Raising a lower bound a few operators at a time: 4 electrons in 4 orbitals of FeH₂O₂²⁻ with its Fe–H3 bond stretched to 1.85 Å

FeH₂O₂²⁻, tetrahedral at the metal, with its Fe–H3 bond stretched from 1.60 to 1.85 Å. Bond lengths in Å: Fe–H2 1.60. We keep 4 electrons in 4 localized RHF/def2-SVP orbitals, and freeze the other 42. Filled in the mean field: 1 = σ(Fe–H2), 2 = σ(Fe–H3). Empty: 3 = dxy(Fe), 4 = σ*(Fe–H2).

Let a_p and b_p remove an up and a down electron from orbital p, and E_pq = a_p†a_q + b_p†b_q. Then H = Σ h_pq E_pq + ½ Σ (pq|rs) (E_pq E_rs − δ_qr E_ps) is defined by these rounded integrals, with h_pq = h_qp and (pq|rs) = (qp|rs) = (rs|pq). Any others are set to zero. That can drop small repulsion integrals, apart from their mean field, which we add to h. With that and the rounding, this H is only a model of the active space. Energies are in millihartree.
h11 = −1025, h22 = −943, h33 = −711, h44 = −512, h12 = −19, h13 = 21, h14 = 28, h23 = −26, h24 = 29, h34 = 12
(11|11) = 540, (11|22) = 214, (11|33) = 358, (11|44) = 355, (22|22) = 509, (22|33) = 335, (22|44) = 291, (33|33) = 723, (33|44) = 473, (44|44) = 397
(13|13) = 29, (14|14) = 67, (23|23) = 48, (24|24) = 29, (34|34) = 25
(11|12) = −6, (11|13) = 19, (11|14) = −80, (11|23) = 36, (11|24) = 18, (11|34) = −42, (22|12) = −2, (22|13) = −20, (22|14) = 26, (22|23) = −47, (22|24) = −63, (22|34) = 31, (33|12) = −8, (33|13) = −89, (33|14) = 76, (33|23) = 104, (33|24) = 21, (33|34) = −29, (44|12) = −4, (44|13) = −34, (44|14) = 19, (44|23) = 46, (44|24) = 11, (44|34) = −21
(12|14) = 2, (13|14) = −36, (13|23) = −18, (13|24) = −3, (13|34) = 7, (14|23) = 15, (14|24) = 2, (14|34) = 6, (23|24) = 30, (23|34) = −15, (24|34) = −11

E₀ is the lowest energy of this finite-basis H for 4 electrons with total spin 0. ⟨H⟩ is linear in the moments γ_pq = ⟨E_pq⟩ and Γ(pq|rs) = ⟨E_pq E_rs⟩ − δ_qr γ_ps, the spin-free one- and two-electron reduced density matrices (RDMs). As H is real, we can take the state to be real, with γ_pq = γ_qp and Γ(pq|rs) = Γ(rs|pq) = Γ(qp|sr). Minimizing ⟨H⟩ over all values of the moments that meet a chosen set of necessary conditions is a semidefinite program, and gives a lower bound (the variational 2-RDM method, or bootstrap).

Our operators are the excitations E_pq, the triplet excitations M_pq = √6 b_p†a_q, the singlet pairs S_pq = b_q a_p + b_p a_q, the triplet pairs T_pq = √6 a_q a_p, the hole pairs S† and T†, and c_p = √2 a_p and c†. The square roots only clear fractions. Averaging a state over all directions of its spin leaves γ and Γ unchanged, so we always do so, for trial states too. Then γ and Γ determine the averages of our operators' products. Normal ordering gives
⟨E_pq†E_rs⟩ = δ_pr γ_qs + Γ(qp|rs)
⟨M_pq†M_rs⟩ = 3δ_pr γ_qs − Γ(qp|rs) − 2Γ(qs|rp)
⟨S_pq†S_rs⟩ = Γ(pr|qs) + Γ(ps|qr)
⟨T_pq†T_rs⟩ = Γ(pr|qs) − Γ(ps|qr)
For holes, add 2δ_pq w_rs + 2δ_rs w_pq − δ_ps w_rq − δ_rq w_ps to each Γ(pq|rs), where w = δ − γ.

The N-representability conditions that we impose are:
- Sum rules, two for the number of electrons and one for the total spin: Σ γ_pp = 4, Σ_r Γ(pq|rr) = 3γ_pq and Σ_r Γ(pr|rq) = 0.
- Box bounds: 0 ≤ γ_pp ≤ 2, 0 ≤ Γ(pp|qq) ≤ 4, and any other γ is within ±1 and Γ within ±2.
- ⟨A†A⟩ ≥ 0 for each single operator A above.
- The square O†O has ⟨O†O⟩ ≥ 0 for every real combination O of the operators in a chosen basis, so that their moment matrix ⟨A†B⟩ is positive semidefinite. It has a block for each type of operator, and the constant 1 counts as type E. Complete blocks give the P (S, T), Q (S†, T†) and G (E, M) conditions.

This H is small enough to diagonalize, so we do that first. To make a trial state, we take the main kets of the exact lowest state, and optimize and round their amplitudes. This trial state, which we don't normalize, gives an upper bound. In its kets, pq creates the singlet pair a_p†b_q† + a_q†b_p†, and pp creates a_p†b_p†.
ψ = 1000|11 22⟩ − 60|22 44⟩ − 53|11 33⟩ + 39|22 34⟩ + 35|11 23⟩ − 33|11 34⟩ − 30|22 33⟩ − 29|13 22⟩ − 26|11 44⟩ − 26|12 33⟩ − 16|14 23⟩ + 12|14 22⟩ + 7|14 33⟩ + 6|24 33⟩ + 5|11 24⟩ + 4|33 44⟩ + 3|13 24⟩ + 2|23 44⟩
Its energy is U ≈ −2046.107, and its correlation energy, counted from its first ket, is 15.1. The orbitals hold 1.98, 1.98, 0.02 and 0.02 electrons. By the gap we mean U minus the lower bound, and by a gain or loss a rise or fall of the lower bound. We also solve with complete blocks beforehand, and use that bound and E₀ to judge our progress and decide when to stop.

We start with the operators that come nearest to annihilating ψ, those whose ⟨A†A⟩ in ψ is under 0.1 times its average over all states with this number and spin:
Block E: all but the constant, E11, E22, E31, E32, E41 and E42
Block M: all but M31, M32, M41 and M42
Block S: all but S11, S12 and S22
Block S†: all but S33†, S34† and S44†
Block T: all but T12
Block T†: all but T34†
Block c: c3, c4
Block c†: c1†, c2†
The bound is then −2795.

At each step we look for single operators or small groups that would rule out the current minimizer, and shortlist them, mainly by cheap estimates that use ψ. We try each candidate by solving again, and keep the one that raises the bound most per operator. Those that we show or work through are picked afterwards: the winner, and a sample that favours large gains and violations. Choices are made before rounding, and ties or very near ties are broken arbitrarily. Gains, losses and computed bounds follow from the rounded gaps, so a very small gain or loss shows as zero. Moments, matrix entries, weights and other diagnostics are each rounded from unrounded values, so they can disagree in the last digits, or show as zero when small. Numbers are computed in floating point unless they are called proved. Proved bounds are rounded outwards, and the windows between them come from the printed numbers, as do percentages. By the minimizer we mean the optimal moments, taken near their analytic centre if they aren't unique.

The dual solution is a certificate: it writes ⟨H⟩ as the bound plus nonnegative terms, such as weighted squares. A term's slack is its value in ψ, so the slacks add up to the gap and show where the bound, or ψ, falls short. In a tight certificate, an operator's square can therefore have a large weight only if the operator nearly annihilates ψ. A certificate's split into squares isn't unique, so squares that we quote in different places can come from different splits.

Step 1. The gap is 749. We try 25 candidates, and show 8.
(a) The minimizer has Γ(13|23) = 2 (0.05 in ψ; coefficient −36 in ⟨H⟩, counting every term with this moment) and Γ(23|23) = −2 (−0.10 in ψ; coefficient 48 in ⟨H⟩). For A = M13, B = M23 and C = M32,
⟨A†A⟩ = 3γ33 − 2Γ(11|33) − Γ(13|31) = 0
⟨A†B⟩ = −2Γ(12|33) − Γ(13|32) = 0, ⟨B†B⟩ = 3γ33 − 2Γ(22|33) − Γ(23|32) = 0
⟨A†C⟩ = −3Γ(13|23) = −6, ⟨B†C⟩ = −3Γ(23|23) = 6, ⟨C†C⟩ = 3γ22 − 2Γ(22|33) − Γ(23|32) = 6
So O = A − B + C has ⟨O†O⟩ = −18, against 5.1 in ψ.
Adding M32 would constrain Γ(23|24), Γ(23|23), Γ(13|23), Γ(14|23) and 3 more, whose box-bound terms have slack 116 + 91 + 70 + 58 + 14 = 349. It gains 288.
(b) The minimizer has Γ(13|23) = 2 (0.05 in ψ; coefficient −36 in ⟨H⟩) and Γ(14|23) = −2 (−0.07 in ψ; coefficient 30 in ⟨H⟩). For A = E13, B = E14 and C = E32,
⟨A†A⟩ = γ33 + Γ(13|31) = 0
⟨A†B⟩ = γ34 + Γ(13|41) = 0, ⟨B†B⟩ = γ44 + Γ(14|41) = 0
⟨A†C⟩ = Γ(13|23) = 2, ⟨B†C⟩ = Γ(14|23) = −2, ⟨C†C⟩ = γ22 + Γ(23|32) = 2
So O = A − B − C has ⟨O†O⟩ = −6.0, against 1.8 in ψ.
Adding E32 would constrain Γ(23|24), Γ(23|23), Γ(13|23), Γ(14|23) and γ23, whose box-bound terms have slack 116 + 91 + 70 + 58 + 1 = 336. It gains 330.
(c) The minimizer has Γ(11|23) = 2 (0.13 in ψ; coefficient 72 in ⟨H⟩), γ11 = 2, γ33 = 0, Γ(11|11) = 2 and Γ(23|32) = 0. For O = E23 − 0.4 E11,
⟨O†O⟩ = [γ33 + Γ(23|32)] + 0.16[γ11 + Γ(11|11)] − 0.8Γ(11|23) = 0.00 + 0.64 − 1.60 = −0.96, against 0.55 in ψ.
Adding E11 would constrain Γ(11|23), whose box-bound term has slack 1. It gains 2.
Gains from other candidates: E31 → 272; M41 → 283; S11 → 327; S33† → 224; S34† → 261.
We keep E32, which moves an electron from σ(Fe–H3) to dxy(Fe).

Step 2. The gap is 419. We try 23 candidates, and show 10.
Slack in each block or other part of the certificate, leaving out any that rounds to zero: box bounds 397, E 16, M 1, S 2, S† 3.
Terms with most slack, taking at most one from each block: 72(2 − Γ(13|14)) has 139; 67(2 + Γ(14|14)) has 126; 29(2 + Γ(24|24)) has 57.
(a) The minimizer has Γ(14|24) = −2 (0.00 in ψ; coefficient 4 in ⟨H⟩) and Γ(13|24) = 2 (0.04 in ψ; coefficient −6 in ⟨H⟩). For A = E13, B = E14 and C = E42,
⟨A†A⟩ = γ33 + Γ(13|31) = 0.03
⟨A†B⟩ = γ34 + Γ(13|41) = −0.01, ⟨B†B⟩ = γ44 + Γ(14|41) = 0.00
⟨A†C⟩ = Γ(13|24) = 2, ⟨B†C⟩ = Γ(14|24) = −2, ⟨C†C⟩ = γ22 + Γ(24|42) = 1.97
So O = A − B − C has ⟨O†O⟩ = −6.0, against 1.9 in ψ.
Adding E42 would constrain Γ(24|24), Γ(13|24) and Γ(14|24), whose box-bound terms have slack 57 + 12 + 8 = 77. It gains 78.
(b) The minimizer has Γ(13|14) = 2 (0.08 in ψ; coefficient −72 in ⟨H⟩), Γ(14|14) = −2 (−0.12 in ψ; coefficient 67 in ⟨H⟩), Γ(11|11) = 1.97, Γ(33|44) = 0.00, Γ(34|43) = 0.00, Γ(34|44) = 0.00 and Γ(44|44) = 0.00. For O = S11 − S34 + S44,
⟨O†O⟩ = 2Γ(11|11) + [Γ(33|44) + Γ(34|43)] + 2Γ(44|44) − 4Γ(13|14) + 4Γ(14|14) − 4Γ(34|44) = 3.94 + 0.00 + 0.00 − 8.00 − 8.00 + 0.00 = −12.06, against 3.2 in ψ.
Adding S11 would constrain Γ(13|14), Γ(14|14) and Γ(13|13), whose box-bound terms have slack 139 + 126 + 56 = 321. It gains 319.
Gains from other candidates: E31 → 203; E31 and E42 → 270; E41 → 260; M31 → 201; M41 → 280; M42 → 76; S34† → 153; T34† → 11.
We keep S11, which takes a singlet pair from σ(Fe–H2). The new certificate has S11 in the square of S34 − 0.93 S44 − 0.4 S33 − 0.18 S11 + …, with weight 103, and its cross terms with S11 supply all of the coefficient −72 of Γ(13|14) in ⟨H⟩.

In tables, O combines the new operators, and perhaps some already in the basis, so that its square has a negative average at the minimizer.

Step 3. The gap is 99.6. We try 17 candidates, and show 8.
The off-diagonal moments that lower the minimizer's energy most, relative to ψ, are Γ(24|24) = −2 (−0.05 in ψ; coefficient 29 in ⟨H⟩), Γ(13|24) = 2 (0.04 in ψ; coefficient −6 in ⟨H⟩) and Γ(23|24) = −0.26 (−0.06 in ψ; coefficient 60 in ⟨H⟩).
The minimizer has Γ(13|24) = 2 (0.04 in ψ; coefficient −6 in ⟨H⟩), Γ(11|22) = 3.82, Γ(12|21) = −1.88, Γ(14|23) = −0.16, Γ(33|44) = 0.02 and Γ(34|43) = 0.00. For O = T34 − 0.3 T12,
⟨O†O⟩ = [Γ(33|44) − Γ(34|43)] + 0.09[Γ(11|22) − Γ(12|21)] − 0.6[Γ(13|24) − Γ(14|23)] = 0.02 + 0.51 − 1.30 = −0.77, against 0.47 in ψ.
Adding T12 would constrain Γ(13|24), whose box-bound term has slack 12. It gains 10.9.
Other candidates:
add | O | ⟨O†O⟩ | in ψ | gain
E42 | E14 + E24 + E42 | −6.0 | 1.9 | 78.0
M31 | M24 + 0.3 M31 | −0.43 | 0.60 | 10.8
M41 | M24 − 0.6 M41 | −5.1 | 2.1 | 19.4
M42 | M14 − 0.6 M42 | −5.1 | 2.2 | 71.2
S22 | S44 + 0.6 S22 | −3.4 | 1.3 | 64.8
S33† | S22† − 0.9 S12† + 0.3 S33† | −0.31 | 0.21 | 6.6
S44† | S22† + 0.6 S44† | −3.4 | 1.3 | 64.9
We keep E42, which moves an electron from σ(Fe–H3) to σ*(Fe–H2).

If a square averages to −v at the minimizer, forcing it up to zero should raise the bound by about kv²/2, where k is its stiffness. A new operator often gains more than that, since it allows other squares too. One extra solve gives the stiffness of every square: 1/k = gᵀ(∇²Φ)⁻¹g, where g is the gradient of that average with respect to the independent moments, and Φ = −μ Σ log det is the interior-point solver's barrier, summed over the blocks and scalar inequalities, at the central path's point with μ = gap/200. These estimates can be a poor guide, so we leave them out at steps where box bounds account for much of the gap, and out of a step's table, or its set of worked examples, if that has an estimate far above the gap.

Step 4. The gap is 21.60. We try 19 candidates, and show 8.
Slack by part: E 14.9, M 0.8, S 3.3, S† 2.4, T 0.1, T† 0.1.
Terms with most slack: the square of E23 − 0.77 E13 + 0.76 E24 + 0.65 E14 + … with weight 60 has 13.
Off the diagonal, the energy is lowered most by Γ(23|23) = −0.32 (−0.10 in ψ; coefficient 48 in ⟨H⟩), Γ(13|23) = 0.32 (0.05 in ψ; coefficient −36 in ⟨H⟩) and Γ(14|14) = −0.22 (−0.12 in ψ; coefficient 67 in ⟨H⟩).
The minimizer has Γ(23|23) = −0.320 (−0.10 in ψ; coefficient 48 in ⟨H⟩), γ22 = 1.94, γ23 = 0.117, γ24 = 0.05, γ33 = 0.067, Γ(23|24) = −0.145, Γ(23|32) = −0.002, Γ(23|42) = 0.04 and Γ(24|42) = −0.01. For O = E23 + 0.2 E32 + 0.1 E42 − 0.14,
⟨O†O⟩ = [γ33 + Γ(23|32)] + 0.04[γ22 + Γ(23|32)] + 0.01[γ22 + Γ(24|42)] + 0.0196 + 0.4Γ(23|23) + 0.2Γ(23|24) − 0.336γ23 + 0.04Γ(23|42) − 0.028γ24 = 0.1814 (diagonal) − 0.1961 (cross terms) = −0.0147, against 0.060 in ψ.
Adding the constant would give the enlarged matrix the lowest eigenvalue −0.027, whose eigenvector's square has stiffness 1600, which suggests a gain of 0.58. It gains 1.60.
Other candidates:
add | lowest eigenvector of the enlarged matrix | eigenvalue −v | eigenvector's square in ψ | k | kv²/2 | gain
E22, E31, E41 | 0.8 E23 + 0.4 E14 − 0.3 E13 + 0.2 E32 + … | −0.11 | 0.075 | 940 | 5.7 | 9.69
E41 | 0.7 E14 + 0.5 E23 − 0.3 E13 + 0.1 E41 + … | −0.042 | 0.054 | 4700 | 4.1 | 4.29
M32 | 0.6 M13 − 0.6 M23 − 0.3 M24 + 0.2 M32 + … | −0.30 | 0.20 | 100 | 4.5 | 7.76
S12 | 0.9 S33 − 0.3 S12 − 0.3 S34 + 0.06 S11 + … | −0.19 | 0.13 | 150 | 2.7 | 5.08
S12, S22 | 0.9 S33 − 0.3 S12 + 0.2 S44 + 0.2 S22 + … | −0.29 | 0.15 | 130 | 5.5 | 12.55
S22 | 0.8 S33 + 0.5 S44 + 0.4 S34 + 0.2 S22 + … | −0.15 | 0.081 | 310 | 3.5 | 7.08
S33† | 0.7 S22† − 0.6 S12† + 0.2 S33† + 0.1 S23† + … | −0.19 | 0.12 | 220 | 4.0 | 7.51
We keep M32, which moves an electron from σ(Fe–H3) to dxy(Fe) and flips its spin.

Step 5. The gap is 13.84. We try 17 candidates, and show 8.
(a) The minimizer has Γ(14|23) = −0.22 (−0.07 in ψ; coefficient 30 in ⟨H⟩) and Γ(14|14) = −0.22 (−0.12 in ψ; coefficient 67 in ⟨H⟩). For A = E14, B = E23, C = E32 and D = E41,
⟨A†A⟩ = γ44 + Γ(14|41) = 0.027
⟨A†B⟩ = Γ(14|32) = 0.016, ⟨B†B⟩ = γ33 + Γ(23|32) = 0.021
⟨A†C⟩ = Γ(14|23) = −0.22, ⟨B†C⟩ = Γ(23|23) = −0.15, ⟨C†C⟩ = γ22 + Γ(23|32) = 1.95
⟨A†D⟩ = Γ(14|14) = −0.22, ⟨B†D⟩ = Γ(14|23) = −0.22, ⟨C†D⟩ = Γ(14|32) = 0.02, ⟨D†D⟩ = γ11 + Γ(14|41) = 1.95
So O = A + 0.9B + 0.2C + 0.2D has ⟨O†O⟩ = −0.079, against 0.071 in ψ.
Adding E41 would give eigenvalue −0.050 and stiffness 2800, so we expect 3.5. It gains 3.88.
(b) The minimizer has Γ(24|24) = −0.19 (−0.05 in ψ; coefficient 29 in ⟨H⟩) and Γ(14|23) = −0.22 (−0.07 in ψ; coefficient 30 in ⟨H⟩). For A = M24, B = M13 and C = M42,
⟨A†A⟩ = 3γ44 − 2Γ(22|44) − Γ(24|42) = 0.06
⟨A†B⟩ = −2Γ(12|43) − Γ(13|42) = −0.022, ⟨B†B⟩ = 3γ33 − 2Γ(11|33) − Γ(13|31) = 0.05
⟨A†C⟩ = −3Γ(24|24) = 0.56, ⟨B†C⟩ = −Γ(13|24) − 2Γ(14|23) = 0.45, ⟨C†C⟩ = 3γ22 − 2Γ(22|44) − Γ(24|42) = 5.83
So O = A + 0.9B − 0.2C has ⟨O†O⟩ = −0.092, against 0.17 in ψ.
Adding M42 would give eigenvalue −0.090 and stiffness 480, so we expect 1.9. It gains 3.09.
Gains from other candidates: the constant → 0.19; E11 → 0.19; M31, M41 and M42 → 6.23; S22 → 1.98; S34† → 1.45; S44† → 2.85.
We keep E41, which moves an electron from σ(Fe–H2) to σ*(Fe–H2). To see why E14 and E41 go together, note that E14|22 44⟩ = E41|11 22⟩. These kets have amplitudes −60 and 1000 in ψ, so they cancel in E14 + 0.06 E41. Its square averages to 0.0063 in ψ, against 0.013 for E14 alone. The new certificate has E41 in the square of E14 + 0.5 E23 − 0.45 E13 + 0.13 E41 + …, with weight 91, and its cross terms with E41 supply 24 of the coefficient 67 of Γ(14|14) in ⟨H⟩.

Step 6. The gap is 9.96. We try 19 candidates, and show 10.
Terms with most slack: the square of E24 + 0.92 E23 + 0.88 E14 − 0.36 E13 + … with weight 57 has 3.0; the square of M23 − 0.94 M13 + 0.75 M24 − 0.32 M14 + … with weight 24 has 1.6.
Off the diagonal, the energy is lowered most by Γ(13|14) = 0.13 (0.08 in ψ; coefficient −72 in ⟨H⟩), Γ(13|23) = 0.15 (0.05 in ψ; coefficient −36 in ⟨H⟩), Γ(11|14) = 0.041 (0.020 in ψ; coefficient −160 in ⟨H⟩) and Γ(23|24) = −0.12 (−0.06 in ψ; coefficient 60 in ⟨H⟩).
add | eigenvector | −v | in ψ | k | kv²/2 | gain
E22 | 0.7 E23 − 0.5 E13 + 0.4 E14 − 0.06 E22 + … | −0.012 | 0.014 | 3800 | 0.27 | 0.58
E31 | 0.7 E23 + 0.6 E14 − 0.4 E13 − 0.1 E31 + … | −0.022 | 0.020 | 5800 | 1.4 | 1.96
M31 | 0.8 M23 + 0.4 M14 − 0.3 M13 + 0.1 M31 + … | −0.044 | 0.046 | 410 | 0.40 | 0.55
M31, M41 | 0.6 M23 + 0.5 M14 − 0.5 M13 + 0.1 M31 + … | −0.085 | 0.049 | 240 | 0.87 | 1.72
M42 | 0.7 M24 + 0.6 M23 + 0.3 M13 − 0.1 M42 + … | −0.058 | 0.026 | 730 | 1.2 | 1.86
S12 | 0.8 S33 − 0.6 S34 − 0.2 S12 + 0.1 S13 + … | −0.041 | 0.029 | 690 | 0.58 | 1.36
S33† | 0.9 S22† − 0.3 S12† + 0.3 S11† + 0.1 S33† + … | −0.024 | 0.016 | 1500 | 0.43 | 0.88
S34† | 0.7 S22† − 0.6 S11† + 0.2 S12† + 0.2 S34† + … | −0.050 | 0.016 | 450 | 0.56 | 1.41
S44† | 0.8 S22† + 0.6 S11† + 0.2 S12† + 0.1 S44† + … | −0.036 | 0.017 | 1100 | 0.71 | 1.64
T34† | 0.7 T24† + 0.6 T23† + 0.4 T13† + 0.021 T34† + … | −0.0021 | 0.0025 | 6800 | 0.01 | 0.05
We keep E31, which moves an electron from σ(Fe–H2) to dxy(Fe).

Step 7. The gap is 8.00. We try 15 candidates, and show 8.
(a) The minimizer has Γ(23|24) = −0.12 (−0.06 in ψ; coefficient 60 in ⟨H⟩) and Γ(24|24) = −0.13 (−0.05 in ψ; coefficient 29 in ⟨H⟩). For A = M24, B = M23, C = M32 and D = M42,
⟨A†A⟩ = 3γ44 − 2Γ(22|44) − Γ(24|42) = 0.034
⟨A†B⟩ = 3γ34 − 2Γ(22|34) − Γ(23|42) = 0.019, ⟨B†B⟩ = 3γ33 − 2Γ(22|33) − Γ(23|32) = 0.045
⟨A†C⟩ = −3Γ(23|24) = 0.37, ⟨B†C⟩ = −3Γ(23|23) = 0.41, ⟨C†C⟩ = 3γ22 − 2Γ(22|33) − Γ(23|32) = 5.84
⟨A†D⟩ = −3Γ(24|24) = 0.40, ⟨B†D⟩ = −3Γ(23|24) = 0.37, ⟨C†D⟩ = −2Γ(22|34) − Γ(23|42) = 0.02, ⟨D†D⟩ = 3γ22 − 2Γ(22|44) − Γ(24|42) = 5.85
So O = A + 0.9B − 0.1C − 0.1D has ⟨O†O⟩ = −0.072, against 0.016 in ψ.
Adding M42 would give eigenvalue −0.050 and stiffness 910, so we expect 1.1. It gains 1.70.
(b) The minimizer has Γ(11|11) = 1.946 (1.976 in ψ) and Γ(22|22) = 1.94 (1.98 in ψ). For A = S11†, B = S22† and C = S44†,
⟨A†A⟩ = 4 − 4γ11 + 2Γ(11|11) = 0.016
⟨A†B⟩ = 2Γ(12|12) = −0.001, ⟨B†B⟩ = 4 − 4γ22 + 2Γ(22|22) = 0.01
⟨A†C⟩ = 2Γ(14|14) = −0.36, ⟨B†C⟩ = 2Γ(24|24) = −0.27, ⟨C†C⟩ = 4 − 4γ44 + 2Γ(44|44) = 3.92
So O = A + 0.8B + 0.1C has ⟨O†O⟩ = −0.055, against 0.024 in ψ.
Adding S44† would give eigenvalue −0.041 and stiffness 1200, so we expect 1.0. It gains 1.83.
Gains from other candidates: the constant → 0.83; E22 → 0.83; M31 and M41 → 1.39; S12 → 0.90; S22 → 1.50; S33† → 0.68.
We keep S44†, which puts a singlet pair into σ*(Fe–H2). Note that S11†|22 44⟩ = S44†|11 22⟩. These kets have amplitudes −60 and 1000 in ψ, so they cancel in S11† + 0.06 S44†. Its square averages to 0.016 in ψ, against 0.030 for S11† alone. The new certificate has S44† in the square of S11† + 0.93 S22† − 0.63 S23† + 0.09 S44† + …, with weight 41, and its cross terms with S44† supply 14 of the coefficient 67 of Γ(14|14) in ⟨H⟩.

Step 8. The gap is 6.17. We try 13 candidates, and show 9.
Slack by part: E 2.1, M 2.0, S 0.7, S† 1.2, T 0.1, T† 0.1.
Terms with most slack: the square of E14 + 0.63 E23 + 0.51 E24 − 0.32 E13 + … with weight 89 has 1.6; the square of M23 + 0.93 M24 − 0.52 M13 + 0.28 M34 + … with weight 32 has 1.5; the square of S22† − 0.75 S11† + 0.74 S14† − 0.63 S24† + … with weight 43 has 0.8.
add | eigenvector | −v | in ψ | k | kv²/2 | gain
1 | 0.7 E23 + 0.5 E14 − 0.4 E13 − 0.2 + … | −0.025 | 0.011 | 2300 | 0.72 | 1.38
E11 | 0.7 E23 + 0.5 E14 − 0.4 E13 − 0.08 E11 + … | −0.026 | 0.012 | 2000 | 0.68 | 1.38
E22 | 0.7 E23 + 0.5 E14 − 0.4 E13 − 0.08 E22 + … | −0.026 | 0.012 | 2100 | 0.71 | 1.39
M31 | 0.8 M23 − 0.3 M13 + 0.3 M14 + 0.09 M31 + … | −0.021 | 0.021 | 1000 | 0.22 | 0.33
M42 | 0.8 M23 + 0.5 M24 + 0.3 M13 − 0.08 M42 + … | −0.028 | 0.012 | 2100 | 0.82 | 1.10
S22 | 0.8 S34 + 0.5 S33 + 0.3 S44 + 0.1 S22 + … | −0.013 | 0.0062 | 6300 | 0.53 | 0.67
S33† | 0.7 S22† + 0.6 S11† − 0.3 S12† + 0.1 S33† + … | −0.017 | 0.0066 | 1800 | 0.26 | 0.57
S34† | 0.7 S22† − 0.6 S11† + 0.3 S12† + 0.2 S34† + … | −0.037 | 0.010 | 740 | 0.51 | 0.93
T34† | 0.7 T24† + 0.7 T23† + 0.2 T13† + 0.018 T34† + … | −0.0013 | 0.0011 | 22000 | 0.02 | 0.05
We keep E22, which counts the electrons in σ(Fe–H3).

Step 9. The gap is 4.78. We try 12 candidates, and show 7.
add | eigenvector | −v | in ψ | k | kv²/2 | gain
E11 | 0.6 E11 − 0.6 E22 − 0.4 E43 − 0.4 E34 + … | −0.014 | 0.0014 | 7000 | 0.69 | 1.31
M31 | 0.8 M23 + 0.5 M14 − 0.4 M24 + 0.08 M31 + … | −0.022 | 0.014 | 1300 | 0.31 | 0.32
M31, M41 | 0.7 M23 + 0.6 M14 − 0.4 M13 − 0.2 M24 + … | −0.038 | 0.012 | 890 | 0.64 | 0.87
M42 | 0.8 M23 + 0.5 M24 + 0.3 M13 − 0.08 M42 + … | −0.033 | 0.011 | 2500 | 1.4 | 1.37
S22 | 0.7 S34 + 0.7 S33 + 0.2 S44 + 0.09 S22 + … | −0.018 | 0.0075 | 3500 | 0.57 | 0.84
S33† | 0.9 S22† − 0.2 S12† + 0.2 S11† + 0.08 S33† + … | −0.016 | 0.0039 | 3600 | 0.46 | 0.73
S34† | 0.7 S22† − 0.7 S11† + 0.2 S12† + 0.2 S34† + … | −0.054 | 0.013 | 630 | 0.92 | 1.98
We keep S34†, which puts a singlet pair into dxy(Fe) and σ*(Fe–H2). Note that S22†|11 34⟩ = 2 S34†|11 22⟩. These kets have amplitudes −33 and 1000 in ψ, so they cancel in S22† + 0.066 S34†. Its square averages to 0.014 in ψ, against 0.023 for S22† alone. The new certificate has S34† in the square of S22† − 0.57 S11† − 0.47 S23† + 0.09 S34† + …, with weight 66, and its cross terms with S34† supply 25 of the coefficient 60 of Γ(23|24) in ⟨H⟩.

Step 10. The gap is 2.804. We try 10 candidates, and show 8.
(a) The minimizer has Γ(13|13) = −0.12 (−0.06 in ψ; coefficient 29 in ⟨H⟩) and Γ(22|22) = 1.969 (1.979 in ψ). For A = S22†, B = S11†, C = S33† and D = S44†,
⟨A†A⟩ = 4 − 4γ22 + 2Γ(22|22) = 0.022
⟨A†B⟩ = 2Γ(12|12) = 0.003, ⟨B†B⟩ = 4 − 4γ11 + 2Γ(11|11) = 0.028
⟨A†C⟩ = 2Γ(23|23) = −0.30, ⟨B†C⟩ = 2Γ(13|13) = −0.25, ⟨C†C⟩ = 4 − 4γ33 + 2Γ(33|33) = 3.92
⟨A†D⟩ = 2Γ(24|24) = −0.16, ⟨B†D⟩ = 2Γ(14|14) = −0.26, ⟨C†D⟩ = 2Γ(34|34) = 0.02, ⟨D†D⟩ = 4 − 4γ44 + 2Γ(44|44) = 3.95
So O = A + 0.9B + 0.1C + 0.1D has ⟨O†O⟩ = −0.055, against 0.0045 in ψ.
Adding S33† would give eigenvalue −0.033 and stiffness 1900, so we expect 1.0. It gains 2.102.
(b) The minimizer has Γ(13|13) = −0.123 (−0.06 in ψ; coefficient 29 in ⟨H⟩), Γ(23|23) = −0.148 (−0.10 in ψ; coefficient 48 in ⟨H⟩), Γ(11|11) = 1.97, Γ(12|12) = 0.00, Γ(22|22) = 1.97 and Γ(33|33) = 0.0141. For O = S33 + 0.07 S22 + 0.06 S11,
⟨O†O⟩ = 2Γ(33|33) + 0.0098Γ(22|22) + 0.0072Γ(11|11) + 0.28Γ(23|23) + 0.24Γ(13|13) + 0.0168Γ(12|12) = 0.0282 + 0.0193 + 0.0142 − 0.0414 − 0.0295 + 0.0000 = −0.0092, against 0.011 in ψ.
Adding S22 would give eigenvalue −0.018 and stiffness 3100, so we expect 0.50. It gains 0.698.
Gains from other candidates: E11 → 0.564; M31 → 0.543; M42 → 0.626; S12 → 0.482; T12 → 0.056; T34† → 0.056.
We keep S33†, which puts a singlet pair into dxy(Fe). Note that S22†|11 33⟩ = S33†|11 22⟩. These kets have amplitudes −53 and 1000 in ψ, so they cancel in S22† + 0.053 S33†. Its square averages to 0.012 in ψ, against 0.023 for S22† alone. The new certificate has S33† in the square of S22† + 0.48 S11† − 0.46 S12† + 0.07 S33† + …, with weight 102, and its cross terms with S33† supply 29 of the coefficient 48 of Γ(23|23) in ⟨H⟩.

Step 11. The gap is 0.702. We try 13 candidates, and show 10.
Terms with most slack: the square of E14 − 0.59 E13 + 0.48 E23 + 0.28 E33 + … with weight 125 has 0.10; the square of S33 − 0.73 S34 + 0.6 S23 + 0.56 S44 + … with weight 20 has 0.10.
add | eigenvector | −v | in ψ | k | kv²/2 | gain
1 | 0.4 E14 − 0.3 E24 + 0.3 E22 − 0.6 + … | −0.0012 | 0.00036 | 170000 | 0.12 | 0.271
E11 | 0.5 E43 − 0.4 E11 + 0.4 E22 + 0.3 E34 + … | −0.0038 | 0.00036 | 22000 | 0.16 | 0.271
M31 | 0.7 M23 − 0.5 M13 + 0.2 M34 + 0.04 M31 + … | −0.0039 | 0.0030 | 6400 | 0.049 | 0.071
M31, M41 | 0.7 M23 − 0.5 M13 + 0.5 M14 − 0.1 M43 + … | −0.0086 | 0.0025 | 1800 | 0.067 | 0.124
M41 | 0.5 M11 + 0.5 M14 + 0.3 M23 − 0.05 M41 + … | −0.0041 | 0.0032 | 5300 | 0.045 | 0.059
S12 | 0.7 S33 − 0.6 S34 + 0.4 S44 − 0.05 S12 + … | −0.0023 | 0.0029 | 23000 | 0.061 | 0.082
S12, S22 | 0.9 S33 + 0.5 S44 − 0.2 S24 − 0.06 S23 + … | −0.010 | 0.0011 | 4100 | 0.21 | 0.239
S22 | 0.8 S33 + 0.5 S44 − 0.2 S24 + 0.06 S22 + … | −0.0058 | 0.0026 | 5400 | 0.091 | 0.082
T12 | 0.6 T14 − 0.5 T23 − 0.5 T24 + 0.03 T12 + … | −0.0046 | 0.0012 | 15000 | 0.16 | 0.179
T34† | 0.6 T23† − 0.5 T14† + 0.5 T13† + 0.03 T34† + … | −0.0046 | 0.0012 | 15000 | 0.16 | 0.179
We keep the constant.

Step 12. The gap is 0.431. We try 11 candidates, and show 8.
Terms with most slack: the square of E14 + 0.71 E23 + 0.59 E24 − 0.54 E13 + … with weight 97 has 0.09; the square of M22 + 0.6 M23 − 0.54 M13 + 0.47 M34 + … with weight 13 has 0.08; the square of S33 − 0.76 S34 + 0.74 S44 + 0.7 S23 + … with weight 13 has 0.06.
Off the diagonal, the energy is lowered most by Γ(13|23) = 0.063 (0.051 in ψ; coefficient −36 in ⟨H⟩), Γ(14|14) = −0.122 (−0.118 in ψ; coefficient 67 in ⟨H⟩) and Γ(14|22) = 0.031 (0.037 in ψ; coefficient 52 in ⟨H⟩).
add | eigenvector | −v | in ψ | k | kv²/2 | gain
M31 | 0.7 M23 − 0.4 M13 + 0.3 M22 + 0.04 M31 + … | −0.0030 | 0.0020 | 11000 | 0.050 | 0.070
M31, M41 | 0.7 M23 − 0.5 M13 + 0.5 M14 + 0.08 M22 + … | −0.0075 | 0.0018 | 1900 | 0.053 | 0.115
M31, M41, M42 | 0.8 M23 + 0.5 M14 − 0.4 M13 + 0.1 M24 + … | −0.0092 | 0.00092 | 1500 | 0.063 | 0.163
S12 | 0.8 S33 − 0.5 S34 + 0.3 S23 − 0.04 S12 + … | −0.0019 | 0.0017 | 16000 | 0.029 | 0.046
S12, S22 | 0.9 S33 + 0.4 S44 − 0.2 S24 + 0.07 S14 + … | −0.0075 | 0.00070 | 4100 | 0.12 | 0.169
S22 | 0.7 S33 + 0.6 S44 − 0.2 S13 + 0.05 S22 + … | −0.0040 | 0.0016 | 6600 | 0.053 | 0.065
T12 | 0.8 T23 + 0.5 T24 − 0.3 T14 − 0.018 T12 + … | −0.00064 | 0.00038 | 41000 | 0.008 | 0.011
T34† | 0.8 T14† − 0.5 T13† − 0.3 T23† − 0.018 T34† + … | −0.00064 | 0.00038 | 41000 | 0.008 | 0.011
We keep S12 and S22. Note that S33|11 33⟩ = S22|11 22⟩. These kets have amplitudes −53 and 1000 in ψ, so they cancel in S33 + 0.053 S22. Its square averages to 0.010 in ψ, against 0.021 for S33 alone. The new certificate has S22 in the square of S33 + 0.76 S34 + 0.44 S44 + 0.08 S22 + …, with weight 48, and its cross terms with S22 supply 14 of the coefficient 48 of Γ(23|23) in ⟨H⟩.

With 13 operators added, the bound is −2046.369 and the gap is 0.262. We stop here, because little is left to gain in this way.

To judge what completing one block would gain, we can add up kv²/2 over the negative eigenvectors that it would have at the last minimizer:
block | lowest eigenvalue | Σ kv²/2 | gain
E | 0 | 0 | 0.000
M | −0.0076 | 0.081 | 0.120
T | −0.00062 | 0.016 | 0.025
T† | −0.00062 | 0.016 | 0.025
Completing every block, which gives all of P, Q and G, would leave a gap of 0.141. Adding the T1 and T2 conditions as well, ⟨O†O + OO†⟩ ≥ 0 for every cubic O, would leave 0.012.

A cheaper search takes the candidate with the highest score per operator at each step, without trying the others. Let −v be the lowest eigenvalue that the candidate's block would have at the minimizer, and s the average in ψ of that eigenvector's square. To offset the factors √6, we divide the violations in blocks M, T and T† by 3 before comparing them. From the same start, each score picks up to 13 operators, and stops sooner if it finds no candidate that fits. These are its picks, and the gap after each:
By the violation v: S22 → 479; S11 → 156.0; S12 → 77.0; E31 → 13.29; E41 → 8.52; E32 → 5.61; S34† → 4.50; S44† → 3.64; E22 → 1.909; S33† → 1.225; E42 → 0.486; E11 → 0.319; M41 → 0.234.
By the relative violation v/(v + s): S34† → 488; S12 → 411; S11 → 225.9; S22 → 75.2; S44† → 73.5; S33† → 73.0; E32 → 7.33; E41 → 4.74; the constant → 2.832; E31 → 1.202; E42 → 0.487; T12 → 0.289; E11 → 0.258.
By their product v²/(v + s): S22 → 479; S11 → 156.0; S12 → 77.0; E32 → 10.74; S44† → 8.84; S34† → 7.79; E41 → 5.14; E11 and E31 → 1.882; S33† → 1.180; E42 → 0.487; E22 → 0.319; M41 → 0.234.
The search above left 0.262 after 13 operators.

The sum-of-squares certificate for the conditions that we chose, rounded to rational numbers and verified in exact arithmetic, proves E₀ ≥ −2046.369. These are some of its main squares:
weight | operator | slack
194 | E14 − 0.36 E13 + 0.34 E33 − 0.48 + … | 0.050
120 | E24 + 0.62 E23 − 0.39 E22 + 0.73 + … | 0.034
92 | S22† − 0.34 S23† − 0.22 S24† + 0.06 S34† + … | 0.006
90 | S11† − 0.35 S14† + 0.21 S13† − 0.09 S12† + … | 0.007
84 | S33 + 0.31 S23 − 0.22 S13 + 0.12 S44 + … | 0.007
73 | E22 + 0.59 E33 − 0.53 E23 − 1.95 + … | 0.021
Since E14 takes an electron from the nearly empty σ*(Fe–H2), it nearly annihilates ψ, and its square averages to only 0.013 there.

With the trial state, we have proved −2046.369 ≤ E₀ ≤ −2046.106, a window of 0.263, or 1.7% of ψ's correlation energy. Our earlier diagonalization gave E₀ ≈ −2046.119, so the lower bound is off by 0.250 and the upper by 0.013.